Two-electron density-matrix bounds for triplet NiN⁺, (12e, 9o)

The bond length is set to 1.59 Å. H is the Coulomb Hamiltonian of 12 electrons in the 9 natural orbitals of a ³B₁ CASSCF/cc-pVTZ solution, with 11 inner orbitals (7 a₁, 2 b₁, 2 b₂) kept full. This finite model is defined by its integrals in double precision, and its lower bounds say nothing about the continuum.

Orbitals (C2v labels; main atomic weights):
1 (a₁): N 2sσ
2 (a₂): Ni 3dδ
3 (b₁): π; Ni 3d 81%, N 2p 19%
4 (a₁): σ; Ni 3d 62%, N 2p 34%
5 (b₂): π; Ni 3d 64%, N 2p 35%
6 (a₁): σ*; N 2p 56%, Ni 3d 30%
7 (b₁): π*; N 2p 80%, Ni 3d 19%
8 (b₂): π*; N 2p 63%, Ni 3d 35%
9 (a₁): σ*; Ni 4s 58%, N 2p 8%, non-valence 28%

The determinant Φ with occupations |222221100⟩ and unpaired spins up lies at −1560.7406 hartree. E is H's lowest triplet eigenvalue, in millihartree (mEh) from there, and −E will be called the correlation energy. How closely does each positivity condition bound E, and what does it forbid?

Energy bounds are rounded outwards (lower ones down, upper ones up). The gaps and percentages that follow come from the printed numbers, and are rounded down where marked ≥.

⟨H⟩ is linear in the one- and two-electron density matrices (the moments), so its minimum under conditions that every state obeys is a lower bound, here certified in interval arithmetic. The minimizing moments are called the optimum. With annihilators a, occupations n = a†a and their total N, ⟨B†B⟩ ≥ 0 for any linear combination B of monomials aa (D), a†a† (Q) or a†a (G). For aaa (T1) or a†aa (T2), the three-electron terms cancel in ⟨B†B + BB†⟩ ≥ 0. T2′ is ⟨B†B + CC†⟩ ≥ 0, where C is of type a†aa and B adds single annihilators to it. The moments are averaged over the triplet (Ψ's below, too), and obey the sum rules ⟨S²⟩ = 2 and ⟨X(N − 12)⟩ = 0 for X = 1 or a†a. So the 12 electrons form 20 singlet and 46 triplet pairs, and the 6 holes 5 and 10. The 498 distinct moments fill blocks of these sizes.
operators | A₁ | A₂ | B₁ | B₂
D, Q, spin 0 | 17 | 8 | 10 | 10
D, Q, spin 1 | 8 | 8 | 10 | 10
G, spin 0 | 25 | 16 | 20 | 20
G, spin 1 | 25 | 16 | 20 | 20
T1, spin 1/2 | 64 | 56 | 60 | 60
T1, spin 3/2 | 16 | 24 | 22 | 22
T2, spin 1/2 | 196 | 169 | 182 | 182
T2, spin 3/2 | 80 | 80 | 82 | 82

H couples Φ by V = 262 mEh to a function with occupations |222201120⟩ that lies Δ = 436 above it, so those two alone reach about Δ/2 − √(V² + Δ²/4) = −123. Full CI (858 ³B₁ functions) gives a state Ψ with the leading weights |222221100⟩ 0.789, |222201120⟩ 0.061, |222112110⟩ 0.031, |221211210⟩ 0.027, |221122200⟩ 0.016, |222211110⟩ 0.012 and occupations 1.990, 1.988, 1.926, 1.893, 1.757, 1.077, 1.064, 0.261, 0.044. Another triplet lies only about 23 mEh higher, so an optimum may resemble a mixture of states more than Ψ. Ψ proves E ≤ −260.04 and is numerically exact, so a lower bound's gap to that is its own slack. Among cheaper upper bounds, CISD (111 functions) gives −222, CISDT (402 functions) gives −235 and CISDTQ (723 functions) gives −256.4, with excitations counted by orbital occupations.

In the ladder, Pauli caps each spin orbital at one electron. An eigenvalue is the least value of a condition's mean square over B with coefficients of norm 1, and the last column has those below −10⁻⁵ of the next two conditions, at each optimum.
conditions | E ≥ | gap | gap over −E | seconds | eigenvalues
D | −17075 | 16814.96 | 6466% | 0.1 | Q −5.0, G −30
D+Pauli | −14196 | 13935.96 | 5359% | 0.1 | Q −1.0, G −9.6
DQ | −2158 | 1897.96 | 730% | 0.2 | G −1.8, T1 −0.50
DG | −429.6 | 169.56 | 65% | 0.2 | Q −0.27, T1 −0.26
DQG | −314.5 | 54.46 | 21% | 0.3 | T1 −0.063, T2 −0.055
DQG+T1 | −306.6 | 46.56 | 18% | 0.7 | T2 −0.051, T2′ −0.055
DQG+T2 | −287.0 | 26.96 | 10% | 6.7 | T1 −0.034, T2′ −0.012
DQG+T1+T2 | −285.5 | 25.46 | 9.8% | 6.5 | T2′ −0.012
DQG+T1+T2′ | −276.71 | 16.67 | 6.4% | 4.8 | –

D alone lets orbital 4 [σ] hold 4.62 electrons, and Pauli closes 17% of the D gap.

The D+Pauli optimum violates Q, for example on orbital 7 [π*]. For B = a†₇↑a†₇↓, B†B = (1−n₇↑)(1−n₇↓) = 1 − n₇↑ − n₇↓ + n₇↑n₇↓ has the mean 0.005 in Ψ, but −0.918 in that optimum. In all, Q closes 86% of the D+Pauli gap. Imposing this inequality alone gives E ≥ −14180, or 0.1% of the gain from Q.

The DQ optimum violates G, for example on orbitals 5 [π] and 7 [π*]. For B = a†₇↑a₅↓, B†B = n₅↓(1−n₇↑) = n₅↓ − n₅↓n₇↑ has the mean 0.419 in Ψ, but −0.588 in that optimum. In all, G closes 97% of the DQ gap. Imposing this inequality alone gives E ≥ −2156, or 0.1% of the gain from G. All of G on these 2 orbitals gives E ≥ −2154, or 0.2% of that gain.

The DG optimum violates Q, for example on orbital 2 [Ni 3dδ]. For B = a†₂↑a†₂↓, B†B = (1−n₂↑)(1−n₂↓) = 1 − n₂↑ − n₂↓ + n₂↑n₂↓ has the mean 0.001 in Ψ, but −0.104 in that optimum. In all, Q closes 68% of the DG gap. Imposing this inequality alone gives E ≥ −421.5, or 7.0% of the gain from Q.

The DQG optimum violates T1, for example on orbitals 3 [π] and 7 [π*]. For B = a₇↓a₇↑a₃↑ (braces are anticommutators), {B†, B} = n₃↑n₇↑n₇↓ + (1−n₃↑)(1−n₇↑)(1−n₇↓) = 1 − n₃↑ − n₇↑ − n₇↓ + n₃↑n₇↑ + n₃↑n₇↓ + n₇↑n₇↓ has the mean 0.035 in Ψ, but −0.055 in that optimum. In all, T1 closes 15% of the DQG gap. Imposing this inequality alone gives E ≥ −313.9, or 7.6% of the gain from T1. All of T1 on these 2 orbitals gives E ≥ −313.9, or 7.6% of that gain.

The DQG optimum violates T2, for example on orbitals 3, 5 [π] and 7, 8 [π*]. Take B₁ = a†₅↓a₇↑a₃↓ and B₂ = a†₈↓a₇↓a₇↑.
rounded mean of | Ψ | DQG
{B₁†, B₁} = n₃↓(1−n₅↓)n₇↑ + (1−n₃↓)n₅↓(1−n₇↑) = n₅↓ − n₃↓n₅↓ + n₃↓n₇↑ − n₅↓n₇↑ | 0.064 | 0.086
{B₂†, B₂} = n₇↑n₇↓(1−n₈↓) + (1−n₇↑)(1−n₇↓)n₈↓ | 0.042 | 0.027
{B₁†, B₂} = −[n₇↑ + (1−n₇↑)]a†₃↓a†₈↓a₇↓a₅↓ = −a†₃↓a†₈↓a₇↓a₅↓ | −0.027 | −0.061
In the last column the cross term's size exceeds the Cauchy–Schwarz limit √(0.086×0.027) = 0.048. For B = B₁ + 2B₂, ⟨B†B + BB†⟩ = 0.086 + 4×0.027 − 4×0.061 = −0.050, against 0.124 in Ψ. In all, T2 closes 50% of the DQG gap. Imposing this 2×2 block alone gains next to nothing. All of T2 on these 4 orbitals gives E ≥ −311.9, or 9.5% of the gain from T2.

The DQG+T1 optimum violates T2, for example on orbitals 4 [σ] and 6, 9 [σ*]. Take B₁ = a†₄↓a₉↑a₆↑ and B₂ = a†₉↓a₉↑a₄↑.
rounded mean of | Ψ | DQG+T1
{B₁†, B₁} = (1−n₄↓)n₆↑n₉↑ + n₄↓(1−n₆↑)(1−n₉↑) = n₄↓ − n₄↓n₆↑ − n₄↓n₉↑ + n₆↑n₉↑ | 0.457 | 0.400
{B₂†, B₂} = n₄↑n₉↑(1−n₉↓) + (1−n₄↑)(1−n₉↑)n₉↓ | 0.009 | −0.002
{B₁†, B₂} = −[n₉↑ + (1−n₉↑)]a†₆↑a†₉↓a₄↓a₄↑ = −a†₆↑a†₉↓a₄↓a₄↑ | −0.044 | −0.046
The last column's −0.002 for B₂ is already impossible, and the cross term makes it worse. For B = B₁ + 6B₂, ⟨B†B + BB†⟩ = 0.400 − 36×0.002 − 12×0.046 = −0.224, against 0.253 in Ψ. In all, T2 closes 45% of the DQG+T1 gap. Imposing this 2×2 block alone gives E ≥ −305.9, or 3.3% of the gain from T2. All of T2 on these 3 orbitals gives E ≥ −305.7, or 4.3% of that gain.

T2′ closes 35% of the DQG+T1+T2 gap. Its eigenvalue −0.012 at that optimum belongs to B = 0.75 a₅↑ + 0.28 a†₅↓a₈↓a₈↑ − 0.17 n₈↑a₅↑ − 0.17 a†₄↓a₈↑a₆↓ + 0.17 a†₃↓a₈↑a₇↓ + …

The optima's moments, here and above, are uncertified. In this selection, n with no arrow counts both spins, and S is an orbital's spin.
rounded mean of | Ψ | DQG+T1+T2′ | DQG+T1 | DQG | DQ
n₁ | 1.990 | 1.989 | 1.983 | 1.983 | 1.977
n₂ | 1.988 | 1.974 | 1.949 | 1.970 | 1.207
n₃ | 1.926 | 1.835 | 1.840 | 1.807 | 1.536
n₄ | 1.893 | 1.869 | 1.871 | 1.875 | 1.215
n₅ | 1.757 | 1.743 | 1.744 | 1.761 | 1.127
n₆ | 1.077 | 1.216 | 1.181 | 1.246 | 1.489
n₇ | 1.064 | 0.892 | 0.914 | 0.772 | 1.128
n₈ | 0.261 | 0.436 | 0.463 | 0.525 | 1.015
n₉ | 0.044 | 0.046 | 0.055 | 0.061 | 1.305
a†₈↑a†₈↓a₅↓a₅↑ | −0.239 | −0.211 | −0.234 | −0.205 | −0.031
a†₉↑a†₉↓a₄↓a₄↑ | −0.050 | −0.048 | −0.060 | −0.062 | −0.180
a†₈↑a†₈↓a₁↓a₁↑ | −0.034 | −0.028 | −0.051 | −0.044 | −0.001
S₆·S₇ | 0.218 | 0.142 | 0.170 | 0.127 | 0.022
S₅·S₈ | −0.039 | −0.018 | −0.014 | −0.011 | 0.165

So −276.71 ≤ E ≤ −260.04. CISD provably holds at least 222/314.5 ≥ 70.5% of the correlation energy by DQG, and 222/276.71 ≥ 80.2% by DQG+T1+T2′.